TM gap above band 4 of a square photonic crystal of round rods, with plane group p4

Light in the plane of an infinite crystal obeys −∇²E = (2πν)² εE, for the field perpendicular to the plane, where ν is 1 over the vacuum wavelength. The cell is spanned by perpendicular vectors of length 1. With centres in fractional coordinates, ε = 16 in discs of radius 0.13 centred at (0.05, 0.3), (0.3, 0.95), (0.7, 0.05) and (0.95, 0.7); and ε = 1 elsewhere. Bound max ν₄(k) and min ν₅(k) over the Brillouin zone.

Bounds, including that on |k|, are rounded outwards (lower ones down, upper ones up). So are the percentages that bound gap/midgap, which come from the printed bounds on ν.

Wave vectors are listed in the reciprocal basis, so exp(2πi G·r) is periodic for integers G = (h, j), and |G|² = h² + j². The discs fill f = 4×π×0.13² ≈ 0.2124 of the cell. So ε has mean 4.186 and Fourier coefficients 15 × f F S, where F = 2J₁(x)/x at x = 2π|G| × radius, and S is the mean of exp(−2πi G·r) over the centres. These are the first few, with each entry calculated from unrounded values:

G | G² | x | F | S | coefficient
(1, 0) | 1 | 0.82 | 0.919 | 0.321 | 0.940
(1, 1) | 2 | 1.16 | 0.842 | −0.294 | −0.789
(2, 0) | 4 | 1.63 | 0.702 | 0 | 0
(2, 1) | 5 | 1.83 | 0.637 | −0.880 | −1.786
(1, 2) | 5 | 1.83 | 0.637 | −0.139 | −0.283
(2, 2) | 8 | 2.31 | 0.466 | −0.655 | −0.971
(3, 0) | 9 | 2.45 | 0.415 | 0.698 | 0.924

Write [g] for a function's matrix in the kept plane waves. Ritz's method, with [ε], gives upper bounds. By Cauchy–Schwarz, multiplication by a positive g is at least the operator that is [1/g]⁻¹ on those waves and 0 on the rest. Apply that to g = c − ε, with a constant c > 16. The omitted waves then decouple and see ε = c. So replacing [ε] by c − [1/g]⁻¹ gives lower bounds, so long as each omitted wave has |k + G|² ≥ cν².

Symmetry and time reversal leave 1/4 of the zone, a triangle with corners Γ = (0, 0), M = (1/2, 1/2) and M′ = (1/2, −1/2). There |k| ≤ 0.70711, so c = (least omitted |G| − 0.70711)²/0.69², rounded down, serves up to ν = 0.69. Where a coarse search puts the edges:

waves | next G² | c | ν₄ at (3/8, −3/8) | ν₅ at M | time
13 | 5 | 4.91 | ≤ 0.474, no lower bound | ≤ 0.645, no lower bound | 2 ms
45 | 16 | 22.7 | [0.410, 0.437] | [0.525, 0.596] | 6 ms
137 | 45 | 75.6 | [0.4310, 0.4340] | [0.5756, 0.5817] | 25 ms
349 | 113 | 206 | [0.43309, 0.43372] | [0.5796, 0.5809] | 0.2 s

With 349 waves, the symmetry points and corners have:

k | vacuum ν² | ν₄ | ν₅
Γ | 0, 1 (×4) | [0.390, 0.391] | [0.623, 0.626]
X = (1/2, 0) | 1/4 (×2), 5/4 (×4) | [0.417, 0.419] | [0.642, 0.645]
M | 1/2 (×4), 5/2 (×8) | [0.431, 0.432] | [0.579, 0.581]

The quadratic form is convex in k. So on a triangle, the top Ritz value in the centre's four lowest states is greatest at a corner, and bounds ν₄ from above. Five triangles give ν₄ ≤ 0.4510:

corners | its ν there
Γ, (1/4, 1/4), (1/2, 0) | 0.4189, 0.4373, 0.4331
Γ, (1/2, 0), (1/4, −1/4) | 0.4153, 0.4384, 0.4364
(1/4, −1/4), (1/2, 0), M′ | 0.4359, 0.4416, 0.4510
(1/4, 1/4), (1/2, 1/4), (1/2, 0) | 0.4368, 0.4374, 0.4242
(1/4, 1/4), M, (1/2, 1/4) | 0.4412, 0.4407, 0.4368

For ν₅, take the lower-bound form, replace it by its tangent in k at the centre, and add a large penalty, of rank four, on its own four lowest states there. The least eigenvalue is then at most ν₅², and concave in k, so it's least at a corner. Five triangles give ν₅ ≥ 0.5407:

corners | its ν there
Γ, (1/4, 1/4), (1/2, 0) | 0.5975, 0.6096, 0.6227
Γ, (1/2, 0), (1/4, −1/4) | 0.5975, 0.6263, 0.6115
(1/4, −1/4), (1/2, −1/4), M′ | 0.6057, 0.5948, 0.5606
(1/4, −1/4), (1/2, 0), (1/2, −1/4) | 0.6066, 0.6344, 0.5949
(1/4, 1/4), M, (1/2, 0) | 0.6094, 0.5407, 0.6152

Now bisect the worst cell repeatedly, each half keeping its parent's bound if that is better.

triangles | max ν₄ ≤ | min ν₅ ≥ | gap/midgap ≥ | time
1 + 1 | 0.5144 | 0.4054 | not proved | 0.1 s
5 + 5 | 0.4510 | 0.5407 | 18.0% | 0.6 s
20 + 20 | 0.4370 | 0.5794 | 28.0% | 1.8 s
80 + 80 | 0.4341 | 0.5796 | 28.7% | 7.1 s
240 + 80 | 0.4338 | 0.5796 | 28.7% | 10 s

So 0.4338 < ν < 0.5796 has no TM mode. Conversely ν₄ ≥ 0.43309 at (3/8, −3/8) and ν₅ ≤ 0.5809 at M′, which encloses both edges and limits the ratio to 29.2%. Before rounding, the cutoff's uncertainty in those two levels makes up 95% of the enclosures' combined width. Those two Ritz states hold 94% and 66% of their electric energy where ε = 16.

TE modes fill this gap: band 2 runs from below 0.43 at X = (1/2, 0) to above 0.654 at Γ.

With 145 waves and other sizes:

radius | max ν₄ | min ν₅
0.115 | [0.454, 0.462] | [0.623, 0.632]
0.125 | [0.436, 0.443] | [0.589, 0.599]
0.135 | [0.421, 0.427] | [0.556, 0.566]
0.145 | [0.408, 0.413] | [0.526, 0.535]

Raising ε anywhere lowers every frequency, so 0.462 < ν < 0.526 stays free of TM modes even if each radius errs independently by up to 0.015.